Six-state clock model on the lattice of corner-sharing octahedra, with J₁, J₂ and J₂′

The infinite lattice of corner-sharing octahedra consists of the integer points (x, y, z) with exactly one odd coordinate, with metric R² = x² + y² + z². Each site has an angle φ that is a multiple of 60°, and H = Σ 2J cos(φᵢ − φⱼ), counting each pair once, with couplings labelled by symmetry class.

class | R² | example | pairs per site
1 | 2 | (1,0,0) to (0,1,0) | 4
2 | 4 | (0,1,0) to (2,1,0), ends share 2 class-1 neighbours | 2
2′ | 4 | (−1,0,0) to (1,0,0), ends share 4 class-1 neighbours | 1

Bound the ground-state energy per site, E₀, for (J₁, J₂, J₂′) = (−3, 2, 1), (3, 1, 1) and (2, −1, 1).

With spatial averages C = ⟨2cos(φᵢ − φⱼ)⟩, the energy per site is E = 4J₁C₁ + 2J₂C₂ + J₂′C₂′. An inequality that holds in every state of a small cluster can be averaged over all the cluster's symmetry images. That makes it a linear constraint on these moments in any configuration, periodic or not. Below, a, b, c, … are the values on a cluster's sites, in order, and brackets give the classes of their pairs. Each step adds a constraint that the last optimum violates, and minimizes E again. The steps were picked from a wider search, with the final certificate known.

For (−3, 2, 1), E = −12C₁ + 4C₂ + C₂′. Term by term, E ≥ −34 at the moments (C₁, C₂, C₂′) = (2, −2, −2).
On the right triangle a (1,0,0), b (0,1,0), c (2,1,0) [ab, ac in class 1; bc in 2], with [ab] for 2cos(a − b), −3[ab] − 3[ac] + 2[bc] ≥ −8 in all 6³ states, so L₁ = 4 − 3C₁ + C₂ ≥ 0. It was −4 at the last optimum; now linear programming gives E ≥ −18 at (2, 2, −2).
On the right triangle a (−1,0,0), b (1,0,0), c (0,1,0) [ac, bc in 1; ab in 2′], 2[ab] − [ac] − [bc] ≥ −4 in all 6³ states, so L₂ = 2 − C₁ + C₂′ ≥ 0. It was −2; now E ≥ −52/3 at (2/3, −2, −4/3).
On the sites of L₁, −[ab] − [ac] + 2[bc] ≥ −4 in all 6³ states, so L₃ = 2 − C₁ + C₂ ≥ 0. It was −2/3; now E ≥ −17 at (1, −1, −1).
On the square a (1,0,0), b (0,1,0), c (2,1,0), d (1,2,0) [ab, ac, bd, cd in 1; ad, bc in 2], −[ab] − [ac] + [ad] + [bc] − [bd] − [cd] ≥ −4 in all 6⁴ states, so L₄ = 2 − 2C₁ + C₂ ≥ 0. It was −1; now E ≥ −16 at (2, 2, 0).
On the sites of L₂, 2[ab] − 3[ac] − 3[bc] ≥ −8 in all 6³ states, so L₅ = 4 − 3C₁ + C₂′ ≥ 0. It was −2; now E ≥ −14 at (2, 2, 2).
The certificate is E + 14 = 4L₄ + L₅ + (2 − C₁), in which no term is negative. From above, a search of periodic cells suggests φ = 0° everywhere. Per cell 2cos(φᵢ − φⱼ) sums to 24 over 12, 12 over 6 and 6 over 3 pairs, which matches the optimum, so E₀ = −14.
Relative to the ordering energy (a uniformly random configuration’s energy minus this one’s), 14, the gap went 143%, 29%, 24%, 21%, 14%, 0, and dropping one constraint reopens it to 21% (L₄) or 14% (L₅). For general couplings the multipliers are 2J₂ on L₄, J₂′ on L₅ and −4J₁ − 4J₂ − 3J₂′ on (2 − C₁). Varying J₂ alone, the proof holds for 0 ≤ J₂ ≤ 9/4.

For (3, 1, 1), E = 12C₁ + 2C₂ + C₂′. With L₁ to L₅, E ≥ −30 at (−2, −2, −2).
On (1,0,0), (0,1,0), (0,0,1) [all pairs in class 1], [ab] + [ac] + [bc] ≥ −3 in all 6³ states, so L₆ = 1 + C₁ ≥ 0. It was −1; now E ≥ −18 at (−1, −2, −2).
On the sites of L₁, [ab] + [ac] + 2[bc] ≥ −4 in all 6³ states, so L₇ = 2 + C₁ + C₂ ≥ 0. It was −1; now E ≥ −16 at (−1, −1, −2).
On the sites of L₂, 2[ab] + [ac] + [bc] ≥ −4 in all 6³ states, so L₈ = 2 + C₁ + C₂′ ≥ 0. It was −1; now E ≥ −15 at (−1, −1, −1).
On the sites of L₄, [ab] + [ac] + [ad] + [bc] + [bd] + [cd] ≥ −4 in all 6⁴ states, so L₉ = 2 + 2C₁ + C₂ ≥ 0. It was −1; now E ≥ −13 at (−1, 0, −1).
On the regular octahedron a (0,0,−1), b (0,−1,0), c (−1,0,0), d (1,0,0), e (0,1,0), f (0,0,1), add these lines, whose means follow the arrows:
  [ab] + [ac] + [ad] + [ae] + [bc] + [bd] + [bf] + [ce] + [cf] + [de] + [df] + [ef] → 12C₁
  [af] + [be] + [cd] → 3C₂′
Over 6⁶ states the least sum is −6, so L₁₀ = 2 + 4C₁ + C₂′ ≥ 0. It was −3; now E ≥ −10 at (−1, 0, 2).
On a (1,0,0), b (0,1,0), c (2,1,0), d (1,2,0), e (0,0,1), f (2,0,1), g (1,0,2), add:
  12([ab] + [ac] + [ae] + [af]) + 6([be] + [cf]) + 3([bd] + [cd] + [eg] + [fg]) → 72C₁
  6([bc] + [ef]) + 2([ad] + [ag]) → 16C₂
  2([bf] + [ce]) − ([bg] + [cg] + [de] + [df]) → 0, in a further class 3, with R² = 6
Over 6⁷ states the least sum is −64, so L₁₁ = 8 + 9C₁ + 2C₂ ≥ 0. It was −1; now E ≥ −46/5 at (−4/5, −2/5, 6/5).
The certificate is E + 46/5 = (2/5)L₉ + L₁₀ + (4/5)L₁₁. Take φ = 300° at (0,1,0), (0,3,0), (1,0,2), (3,0,2); φ = 240° at (1,0,−2), (2,1,0), (1,2,2), (0,1,4); φ = 180° at (0,0,−1), (0,0,1), (2,0,1), (2,0,3); φ = 120° at (1,2,0), (0,1,2), (0,3,2), (1,0,4); φ = 60° at (0,1,−2), (1,0,0), (3,0,0), (2,1,2); otherwise φ = 0°, with periods (4,0,0), (0,4,0), (2,2,4) (24-site cell). Per cell 2cos(φᵢ − φⱼ) sums to −80 over 96, −8 over 48 and 32 over 24 pairs, and the moments are (−5/6, −1/6, 4/3), so −46/5 ≤ E₀ ≤ −9. The gap, (2/5)·(1/6) + (4/5)·(1/6) = 1/5, comes from L₉ = 1/6 and L₁₁ = 1/6. The search did not close it.
Relative to the ordering energy, 9, the gap went 233%, 100%, 78%, 67%, 44%, 11%, 2.2%, and dropping one constraint widens it to 4.8% (L₉), 33% (L₁₀) or 11% (L₁₁). The simpler choice of φ = 180° at (1,2,2); φ = 240° at (1,2,0), (0,0,1), (0,0,3); φ = 120° at (0,1,0), (0,3,0), (1,0,2); otherwise φ = 0°, with periods (2,0,0), (0,4,0), (0,0,4) (12-site cell) has moments (−11/12, 1/3, 2), so the certificate's nonzero terms are L₉ = 1/2, L₁₀ = 1/3 and L₁₁ = 5/12, and it lies (2/5)·(1/2) + 1/3 + (4/5)·(5/12) = 13/15 above the lower bound.

For (2, −1, 1), E = 8C₁ − 2C₂ + C₂′. With L₁ to L₁₁, E ≥ −10 at (−1, 2, 2).
The certificate is E + 10 = 2L₁₀ + 2(2 − C₂) + (2 − C₂′). Take φ = 240° at (0,0,1); φ = 120° at (0,1,0); otherwise φ = 0°, with periods (2,0,0), (0,2,0), (0,0,2) (3-site cell). Per cell 2cos(φᵢ − φⱼ) sums to −12 over 12, 12 over 6 and 6 over 3 pairs, which matches the optimum, so E₀ = −10.
Relative to the ordering energy, 10, dropping one constraint reopens the gap to 30% (L₁₀). For general couplings the multipliers are J₁ on L₁₀, −2J₂ on (2 − C₂) and J₁ − J₂′ on (2 − C₂′). Varying J₂ alone, the proof holds for J₂ ≤ 0. Above 0 the structure is beaten by φ = 300° where 2x + z ≡ 0 mod 4; φ = 180° for 2; otherwise φ = 60° (6-site cell), with moments (−1, 1, 2).

The searches whose results were kept took 0.2 s.